Finite-size gap criteria for a qubit chain with a matrix-product ground state

On an infinite chain with the states |0⟩, |1⟩, Ω has amplitudes ⋯A(s₁)A(s₂)⋯, where
A(0) = [[1,0,0], [0,−1,0], [0,0,2]]
A(1) = [[0,0,1], [−2,0,0], [0,−2,0]]
In H = Σhᵢ, each h projects 4 adjacent sites on the kernel of their density matrix in Ω. Bound the bulk gap Δ.

All bounds are rounded outwards (lower ones down, upper ones up). The percentage width comes from the printed bounds.

The entries of A(s₁)A(s₂)A(s₃)A(s₄) give the 4-site states that occur in Ω:
(1,1): |0000⟩ + 4|0111⟩ + 8|1011⟩ − 4|1101⟩ + 4|1110⟩
(1,2): −2|0011⟩ − 4|0101⟩ + 2|0110⟩ − 8|1001⟩ + 4|1010⟩ − 2|1100⟩
(1,3): |0001⟩ + 2|0010⟩ + 4|0100⟩ + 8|1000⟩ + 4|1111⟩
(2,1): 2|0001⟩ − 2|0010⟩ + 2|0100⟩ − 2|1000⟩ − 8|1111⟩
(2,2): |0000⟩ − 4|0111⟩ + 4|1011⟩ + 8|1101⟩ − 4|1110⟩
(2,3): −2|0011⟩ + 2|0101⟩ + 4|0110⟩ − 2|1001⟩ − 4|1010⟩ − 8|1100⟩
(3,1): 16|0011⟩ − 8|0101⟩ + 8|0110⟩ + 4|1001⟩ − 4|1010⟩ + 4|1100⟩
(3,2): −16|0001⟩ + 8|0010⟩ − 4|0100⟩ + 2|1000⟩ − 8|1111⟩
(3,3): 16|0000⟩ + 8|0111⟩ − 4|1011⟩ + 4|1101⟩ + 8|1110⟩
They span 9 of 16 dimensions. Products of length 4 span all 3×3 matrices and 5 sites have exactly 9 zero-energy states. So on any longer stretch those differ only by their end indices, and Ω is the infinite chain's only one. The range of h is the orthogonal complement, spanned by these vectors:
|0111⟩ − |1110⟩; 28|0000⟩ − 20|0111⟩ + 4|1011⟩ − 26|1101⟩ − 21|1110⟩
2|0001⟩ + 5|0010⟩ + |0100⟩ − 2|1000⟩; 28|0001⟩ + 8|0010⟩ − 52|0100⟩ + 28|1000⟩ − 15|1111⟩
2|0011⟩ + 4|0101⟩ + |0110⟩ − 2|1001⟩ + |1010⟩ + |1100⟩; 2|0011⟩ − |0101⟩ − 4|0110⟩ − |1001⟩ − |1010⟩ − 2|1100⟩; |0011⟩ + |0101⟩ + |0110⟩ + 2|1001⟩ + 4|1010⟩ − 2|1100⟩

H² is H plus anticommutators, and only those of overlapping terms can be negative. Projectors obey {h₁,h₂} ≥ −c(h₁ + h₂), where c² is the largest eigenvalue x < 1 of h₁h₂. Its distinct blocks with such an x above 0:
On the 11 states connected to |00000⟩ h₁ and h₂ have ranks 5 and 5; x = 0.300
On the 10 states connected to |00001⟩ h₁ and h₂ have ranks 4 and 4; x = 0.366
On the 11 states connected to |00011⟩ h₁ and h₂ have ranks 5 and 5; x = 0.934
So c ≤ 0.967, and likewise 1 at distance 2, and likewise 0.992 at distance 3: H² ≥ (1 − 2Σc)H has coefficient −4.918 and fails.

Finite-size criteria. Let εₘ be the least nonzero level of m consecutive terms. Here ε₈ ≥ 0.2198, so for weights wⱼ the translates of (Σwⱼhⱼ)² sum to at least ε₈(Σwⱼ)²H/8, by Cauchy–Schwarz. That sum counts the products of terms n apart with weight qₙ = Σwⱼwⱼ₊ₙ. Compared with q₃H², it lacks only products of commuting terms, which are ≥ 0, and h² = h and {h,h′} ≤ h² + h′² bound its excess.
Knabe's flat weights: w = (1, 1, 1, 1, 1, 1, 1, 1), q = (8, 7, 6, 5, 4, 3, 2, 1), so 5H² + 9H ≥ (8²/8)·0.2198H, which is empty unless ε₈ > 9/8.
Gosset and Mozgunov's j(m + 1 − j): w = (4, 7, 9, 10, 10, 9, 7, 4), q = (492, 462, 392, 301, 206, 121, 56, 16), so 301H² + 695H ≥ (60²/8)·0.2198H, which is empty unless ε₈ > 139/90.

The transfer map E(X) = ΣA(s)XA(s)ᵀ is [[1,0,1], [4,1,0], [0,4,4]] on X₁₁,X₂₂,X₃₃ and [[−1,0,−2], [4,−2,0], [0,−2,2]] on X₁₂,X₂₃,X₃₁ (likewise transposed). From (x − 5)(x² − x + 4)(x³ + x² − 4x − 20)² = 0 its top eigenvalue is λ = 5, with left eigenvector L = diag(1, 1, 1) and right R = diag(1, 1, 4). The next in modulus is 2.85, so the correlation length is 1.78.

One site has density matrix [[3,0], [0,2]]/5. A single mode Σₓe^(ikx)(Oₓ − ⟨O⟩)Ω is orthogonal to Ω, so Δ is at most its energy f/S, where f and S are the Fourier sums over all x of ⟨O₀†HOₓ⟩ and of the connected Cₓ = ⟨O₀†Oₓ⟩. Leaving out each O that repeats a bound:
O | ⟨O⟩ | C₀, C₁, C₂ | f | k | S | Δ ≤
|0⟩⟨0| | 3/5 | 6/25, 2/25, 4/125 | 0.515 + 0.264 cos k + 0.107 cos 2k − 0.0302 cos 3k | 0 | 11/25 | 1.95
|0⟩⟨1| | 0 | 2/5, −2/75, 16/375 | 0.807 + 0.0518 cos k − 0.0481 cos 2k + 0.0351 cos 3k | 0 | 452/825 | 1.55
|1⟩⟨0| | 0 | 3/5, −2/75, 16/375 | 0.919 + 0.0770 cos k − 0.215 cos 2k − 0.0556 cos 3k | 0 | 617/825 | 0.970
Optimizing a plane wave of one tensor B that replaces the A's on 1, 2, 3, 4, 5, 6 sites (9, 18, 36, 72, 144, 288 parameters, 0.9 s) gives Δ ≤ 0.571, 0.564, 0.556, 0.544, 0.542, 0.541 at k = 13π/16.

The lower bounds from each length follow, but no length makes a finite-size criterion positive. A semidefinite program also finds a γ for which H² − γH splits into positive m-term pieces and positive distant products, so Δ ≥ γ.
m | largest matrix | εₘ ≥ | unknowns in the program | γ | seconds
4 | 43 | 0.1080 | 532 | fails (≈ −0.14) | 0.1
5 | 86 | 0.1320 | 2420 | 0.150 | 4
6 | 171 | 0.1611 | – | not run | 0.05
7 | 342 | 0.1919 | – | not run | 0.2
8 | 683 | 0.2198 | – | not run | 1

So 0.150 ≤ Δ ≤ 0.541, a width of 72% of the upper bound.